Extinction rate of a population with one-way infection, pair annihilation and triplet annihilation

Each site of an infinite chain is empty (0) or holds a particle (1). Strings of adjacent sites change as follows:
1 → 0 at rate 1
10 → 11 at rate 1
11 → 00 at rate 0.25
111 → 000 at rate 1
Bound the gap α above the empty state: the supremum of the rates at which the mean particle number decays exponentially from every finite start.

Bounds are rounded outwards (lower ones down, upper ones up). The percentage width comes from the printed bounds.

Let [w] count the occurrences of a pattern w, with * for any site, and let a prime denote the expected rate of change. Empty sites can be eliminated, as in [10] = [1] − [11]. Then
[1]′ = −1.5[11] − 3[111]
[11]′ = [1] − 3.25[11] + [1*1] − 3.5[111] − 2[1111]
[1*1]′ = [11] − 2[1*1] − 2.5[111] + [1**1] − 0.25[1*11] − 1.25[11*1] − 2[1111] − [1*111] − [111*1]
[111]′ = [11] + [1*1] − 6.5[111] + [1*11] − 3.5[1111] − 2[11111]

Lower bounds. These equations need not close. It is enough to find a combination F, at least a multiple of the particle number, with F′ ≤ −γF in every finite configuration; then α ≥ γ.
- F = [1] has F′ = −1.5[11] − 3[111]. On the configurations 1, 11, 101, 111, 1001, 1011, 1101, 1111, −F′/F is 0, 0.75, 0, 2.00, 0, 0.50, 0.50, 2.63. In general −F′ = 1.5[11] + 3[111] ≥ 0, which does not show decay.
- F = 20[1] − 11[11] = 9[1] + 11[01] has F′ = −11[1] + 5.75[11] − 11[1*1] − 21.5[111] + 22[1111]. On the configurations 1, 11, 101, 111, 1001, 1011, 1101, 1111, −F′/F is 0.55, 0.56, 0.83, 1.42, 0.55, 0.78, 0.78, 1.48. In general −F′ − 0.55F = 0.3[11] + 11[101] + 10.5[111] + 22[0111] ≥ 0, so α ≥ 0.55.
- F = 50[1] − 29[11] − 12[1*1] + 9[111] = 18[1] + 20[01] + 12[001] + 3[011] has F′ = −29[1] + 16.25[11] + 4[1*1] − 77[111] − 12[1**1] + 12[1*11] + 15[11*1] + 50.5[1111] + 12[1*111] + 12[111*1] − 18[11111]. On the configurations 1, 11, 101, 111, 1001, 1011, 1101, 1111, −F′/F is 0.58, 0.59, 0.61, 1.43, 0.70, 0.61, 0.58, 1.38. In general −F′ − 0.58F = 0.53[11] + 3.28[111] + 2.96[0101] + 47.5[0111] + 12[1001] + 0.04[1100] + 12[00111] + 6[01111] + 12[11100] ≥ 0, so α ≥ 0.58.

Upper bounds. Ending the process once its particles span more than 3 sites only speeds the decay. The shapes 1, 11, 101, 111 then have the generator G = [[−2,1,0,0], [2,−3.25,0,1], [2,0,−4,1], [0.5,2,1,−5.5]]. The vector f = (33, 38, 29, 26) has −Gf = (28, 31.5, 24, 21.5) ≤ 0.849f, so α ≤ 0.849. Widths 2, 4, 6, 9, 12 with f optimized give 1.08, 0.752, 0.7089, 0.70053, 0.699898 (the last in 4 s).

An F with F′ ≥ −γF likewise gives α ≤ γ. Linear programs over the patterns up to each length, verified in integers, give:
length | α ≥ | α ≤ | seconds
1 | none | 4.50 | 0.2
2 | 0.556 | 1.50 | 0.2
3 | 0.587 | 1.08 | 0.2
4 | 0.687 | 0.801 | 0.2
5 | 0.6978 | 0.735 | 0.3
6 | 0.69943 | 0.713 | 0.7
8 | 0.699830 | 0.7019 | 13

So 0.699830 ≤ α ≤ 0.699898, a width of 0.0097% of the upper bound. Of the lengths tried, 2 is the first to prove exponential extinction.